Casimir bounds for Fe₁₂ as a sawtooth ring of 6 triangles

All 12 sites are Fe³⁺ (s = 5/2). H = Σ J Sᵢ·Sⱼ over 18 bonds (model values, cm⁻¹):
J = 60 on 2–3, 3–4, 6–7, 7–8, 10–11, 11–12
J = 40 on 1–3, 1–11, 3–5, 9–11
J = 20 on 1–2, 1–12, 4–5, 5–6, 5–7, 7–9, 8–9, 9–10
Bound E₀, the lowest of its 2.2×10⁹ energies, by splitting H into solvable pieces.

Bounds, including those in the coupled state's steps, are rounded outwards (lower ones down, upper ones up). Gaps, the slack and its shares come from the printed numbers.

If H is a sum of pieces, E₀ is at least the sum of their lowest eigenvalues. S(A) sums the spins on the sites A, so S(A)² = Σ s(s+1) + 2Σ Sᵢ·Sⱼ. Two such spins of sizes a and b, coupled to c (written a ⊗ b → c), have S(A)·S(B) = [c(c+1) − a(a+1) − b(b+1)]/2. Images are under (2 12)(3 11)(4 10)(5 9)(6 8).

Minimizing each bond, E₀ ≥ −8×20×(5/2)×(5/2 + 1) − 4×40×(5/2)×(5/2 + 1) − 6×60×(5/2)×(5/2 + 1) = −5950. That would need S₁·S(2,3,11,12) = −4×8.75 = −35, below its minimum −27.5.

A star is a site with some of its neighbours. A linear program shares the couplings among stars:
  20 S₁·S(2,3,11,12) ≥ −20×(5/2)×(10 + 1) = −550
  20 S₃·S(1,2,4,5) ≥ −20×(5/2)×(10 + 1) = −550; likewise S₁₁·S(1,9,10,12)
  20 S₅·S(3,4,6,7) ≥ −20×(5/2)×(10 + 1) = −550; likewise S₉·S(7,8,10,11)
  40 S₃·S(2,4) ≥ −40×(5/2)×(5 + 1) = −600; likewise S₁₁·S(10,12)
  60 S₇·S(6,8) ≥ −60×(5/2)×(5 + 1) = −900
Pairs in several pieces get their full J: 2×20 = 40 on 1–3, 3–5; 40 + 20 = 60 on 2–3, 3–4 (and pairs equivalent by symmetry). So E₀ ≥ −550 − 2×550 − 2×550 − 2×600 − 900 = −4850. No weights do better: ⟨Sᵢ·Sⱼ⟩ = −7.5 on 1–2, 1–12, 2–3, 3–4, 4–5, 5–6, 6–7, 7–8, 8–9, 9–10, 10–11, 11–12; −6.25 on 1–3, 1–11, 3–5, 5–7, 7–9, 9–11 obeys all such inequalities at this energy. But it makes S(1,2,3)² = 26.25 + 2×(−2×7.5 − 6.25) = −16.25, below its minimum 0.75.

Adding triangles:
  20 S₃·S(1,2,4) ≥ −20×(5/2)×(15/2 + 1) = −425; likewise S₁₁·S(1,10,12)
  20 S₃·S(2,4,5) ≥ −20×(5/2)×(15/2 + 1) = −425; likewise S₁₁·S(9,10,12)
  10 S(1,2,3)² ≥ 10×(1/2)×(3/2) = 7.5; likewise S(1,11,12)²
  10 S(3,4,5)² ≥ 10×(1/2)×(3/2) = 7.5; likewise S(9,10,11)²
  10 S(5,6,7)² ≥ 10×(1/2)×(3/2) = 7.5; likewise S(7,8,9)²
  40 S₇·S(6,8) ≥ −40×(5/2)×(5 + 1) = −600
Pairs in several pieces get their full J: 2×20 = 40 on 1–3, 3–5; 3×20 = 60 on 2–3, 3–4; 40 + 20 = 60 on 6–7 (and pairs equivalent by symmetry). Subtract the squares' s(s+1) terms, 180×8.75 = 1575. So E₀ ≥ −2×425 − 2×425 + 2×7.5 + 2×7.5 + 2×7.5 − 600 − 1575 = −3830.

S(A)², S(B)² and S(A)·S(B) commute, so mixed pieces are solvable too, bonded or not:
  −5 S(1,2)·S(3,4,5) + S(1,2)² + 4 S(3,4,5)² is least at 5 ⊗ 5/2 → 15/2: −5×12.5 + 30 + 4×8.75 = 2.5 [2 images]
  37 S₃·S(1,2,4,5) + 5 S(1,2,4,5)² is least at 5/2 ⊗ 9 → 13/2: 37×(−25) + 5×90 = −475 [2 images]
  −5 S(4,5)·S(1,2,3) + S(4,5)² + 4 S(1,2,3)² is least at 5 ⊗ 5/2 → 15/2: −5×12.5 + 30 + 4×8.75 = 2.5 [2 images]
  20 S₃·S(2,4) ≥ −20×(5/2)×(5 + 1) = −300; likewise S₁₁·S(10,12)
  20 S₅·S(6,7) + 17.5 S(6,7)² is least at 5/2 ⊗ 2 → 1/2: 20×(−7) + 17.5×6 = −35 [2 images]
  25 S₇·S(6,8) ≥ −25×(5/2)×(5 + 1) = −375
Pairs in several pieces get their full J: 10 + 8 + 2 = 20 on 1–2, 4–5; 37 + 8 − 5 = 40 on 1–3, 3–5; 10 − 2×5 = 0 on 1–4, 1–5, 2–4, 2–5; 37 + 20 + 8 − 5 = 60 on 2–3, 3–4; 35 + 25 = 60 on 6–7 (and pairs equivalent by symmetry). Subtract the squares' s(s+1) terms, 166×8.75 = 1452.5. So E₀ ≥ 2×2.5 − 2×475 + 2×2.5 − 2×300 − 2×35 − 375 − 1452.5 = −3437.5.

Any state's mean energy bounds E₀ from above. A collinear state with 3, 7, 11 down frustrates 1–2, 1–12, 4–5, 5–6, 8–9, 9–10 and gives −6×375 − 4×250 − 2×125 + 6×125 = −2750. In a coupled state Sᵢ acts as gᵢS(A) (projection theorem), with g = 1 at first. Joining A to B adds the energy K times the product S(A)·S(B), where K = Σ J gᵢgⱼ over the bonds between them:
  Align S(1,9,10,12) to 10: g = 1/4, inner bonds 2×20×6.25 = 250.
  Align S(2,4,5) to 15/2: g = 1/3, inner bonds 20×6.25 = 125.
  Align S(6,8) to 5: g = 1/2.
  S(6,8) with S₇, 5 ⊗ 5/2 → 5/2: product (8.75 − 30 − 8.75)/2 = −15, K = 2×60×(1/2) = 60, energy −900; g scales by (30 − 15)/8.75 = 12/7 and −5/7.
  S(2,4,5) with S₃, 15/2 ⊗ 5/2 → 5: product (30 − 63.75 − 8.75)/2 = −21.25, K = 2×60×(1/3) + 40×(1/3) = 160/3, energy −3400/3; g scales by (63.75 − 21.25)/30 = 17/12 and −5/12.
  S(1,9,10,12) with S₁₁, 10 ⊗ 5/2 → 15/2: product (63.75 − 110 − 8.75)/2 = −27.5, K = 2×40×(1/4) + 2×60×(1/4) = 50, energy −1375; g scales by (110 − 27.5)/63.75 = 22/17 and −5/17.
  S(1,9,10,11,12) with S(2,3,4,5), 15/2 ⊗ 5 → 25/2: product (168.75 − 63.75 − 30)/2 = 37.5, K = 20×(11/34)×(17/36) + 40×(−5/12)×(11/34) = −715/306, energy < −87.6; g scales by (63.75 + 37.5)/168.75 = 3/5 and 2/5.
  S(1…5,9,10,11,12) with S(6,7,8), 25/2 ⊗ 5/2 → 10: product (110 − 168.75 − 8.75)/2 = −33.75, K = 20×(17/90)×(6/7) + 20×(−5/7)×(17/90) + 20×(−5/7)×(33/170) + 20×(33/170)×(6/7) = 1172/1071, energy −4395/119.
So E₀ ≤ 250 + 125 − 900 − 3400/3 − 1375 − 87.6 − 4395/119 < −3157.8, with S = 10.

method | certified E₀ | relative gap to −3222.2
18 bonds | ≥ −5950.0 | 85%
+ 72 stars | ≥ −4850.0 | 51%
+ 6 triangles | ≥ −3830.0 | 19%
11 pieces as above | ≥ −3437.5 | 6.7%
SDP, ⟨O†O⟩ ≥ 0 for O linear in the spins (36 moments, <0.1 s) | ≥ −3908.4 | 21%
SDP, O quadratic (1167 moments, 2 s) | ≥ −3229.9 | 0.24%
collinear | ≤ −2750.0 | 15%
coupled | ≤ −3157.8 | 2.0%
matrix-product state (80 multiplets kept, S = 10, 5 s) | ≤ −3222.2 | 0

Uncertified ⟨Sᵢ·Sⱼ⟩, averaged over images, in the matrix-product state (coupled state in brackets): 6.10 (5.99) on 1–2, −6.46 (−5.97) on 1–3, −7.12 (−6.98) on 2–3, −7.11 (−6.98) on 3–4, −6.49 (−6.98) on 3–5, 6.07 (6.25) on 4–5, −5.52 (−5.54) on 5–6, 3.13 (4.62) on 5–7, −7.25 (−7.50) on 6–7. The last split's slack, −3222.2 + 3437.5 = 215.3, divides among its pieces by how far their means in that state (from unrounded correlations) exceed their minima:
piece | mean | minimum | share with images
20 S₅·S(6,7) + 17.5 S(6,7)² | 4.6 | −35 | 37%
−5 S(4,5)·S(1,2,3) + S(4,5)² + 4 S(1,2,3)² | 20 | 2.5 | 16%
−5 S(1,2)·S(3,4,5) + S(1,2)² + 4 S(3,4,5)² | 19.7 | 2.5 | 16%
20 S₃·S(2,4) | −284.5 | −300 | 14%
37 S₃·S(1,2,4,5) + 5 S(1,2,4,5)² | −463.5 | −475 | 11%
25 S₇·S(6,8) | −362.5 | −375 | 6%